Sums of squares for a spin-½ chain of period two with YXY, ZXX, Z and X terms

Each cell n ∈ ℤ has two spins ½, with Pauli matrices (Xₙ, Yₙ, Zₙ) and (X′ₙ, Y′ₙ, Z′ₙ), and

H = Σₙ [Y′ₙXₙ₊₁Y′ₙ₊₁ − ZₙX′ₙXₙ₊₁ + 1.5 Z′ₙ + 0.5 Xₙ].

Bound the ground-state energy per cell, e, by writing H as a constant plus squares.

Bounds are rounded outwards (lower ones down, upper ones up), but values after ≈ are rounded to the nearest. Gaps come from the printed numbers, unless stated otherwise.

Term by term, e ≥ −4. Anticommuting terms do better: (Y′₁X₂Y′₂ − Z₁X′₁X₂ + 1.5Z′₁)² = 4.25, which leaves 0.5X₁, so e ≥ −√4.25 − 0.5 ≥ −2.562.

A square A†A has a nonnegative mean, and a Pauli string's lies in [−1, 1]. Write ≃ for equality once summed over translates.
A = 12 + 9Z′₁ − 5Z₁X′₁X₂ + 6Y′₁X₂Y′₂ has A†A = 286 + 216Z′₁ − 120Z₁X′₁X₂ + 144Y′₁X₂Y′₂.
B = 3 + 3X₁ − Z₁X′₁X₂ has B†B = 19 + 18X₁ − 6Z₁X′₁X₂.
The summand of H is then ≃ (1/144) A†A + (1/36) B†B − 181/72, so e ≥ −181/72 ≈ −2.5139.

Matrix-product states of bond dimension χ give e ≤ −2.372 (χ = 2) and −2.394 (χ = 4 to 32). From its unrounded means, the best has ⟨A†A⟩ = 15 and ⟨B†B⟩ = 0.53. With their weights these contribute 0.104 + 0.015 = 0.119, which up to rounding is its excess over −181/72. The best product state found has −2.063, which puts the correlation energy at about 0.331. Gaps to −2.394 below are fractions of that.

A semidefinite program finds the best squares built from all strings, of limited length, in a window of sites (ordered 1, 1′, 2, …), with leftover terms of H bounded by their size:

most factors | most sites spanned | window | strings | e ≥ | gap | time
1 | 1 | 4 | 13 | −4 | 485% | 0.01 s
1 | 1 | 12 | 37 | −4 | 485% | 0.02 s
2 | 2 | 4 | 40 | −2.511 | 35% | 0.02 s
2 | 2 | 10 | 112 | −2.432 | 11% | 0.1 s
2 | 3 | 6 | 100 | −2.432 | 11% | 0.1 s
3 | 3 | 4 | 112 | −2.511 | 35% | 0.07 s
3 | 3 | 6 | 208 | −2.424 | 9.1% | 0.7 s
2 | 3 | 10 | 184 | −2.412 | 5.4% | 0.9 s
3 | 4 | 6 | 397 | −2.424 | 9.1% | 4 s

So −2.412 ≤ e ≤ −2.394. The lower bound comes from the row (2, 3, 10), by a separate certificate that is not printed. The row (2, 3, 6) falls from −2.432 to −2.434 when the squares may not use ZₙY′ₙ anywhere, −2.434 without ZₙX′ₙ, −2.433 without Y′ₙ, −2.433 without X′ₙY′ₙ₊₁, −2.433 without Y′ₙY′ₙ₊₁, −2.433 without X′ₙ and −2.433 without Xₙ. Dropping Z′ₙXₙ₊₁ alone widens its unrounded gap by under 2%. Other strings, which it uses no more than these, were not tested.

uncertified mean | best row's optimum | trial state
Y′ₙXₙ₊₁Y′ₙ₊₁ | −0.413 | −0.367
ZₙX′ₙXₙ₊₁ | 0.419 | 0.390
Z′ₙ | −0.762 | −0.793
Xₙ | −0.873 | −0.896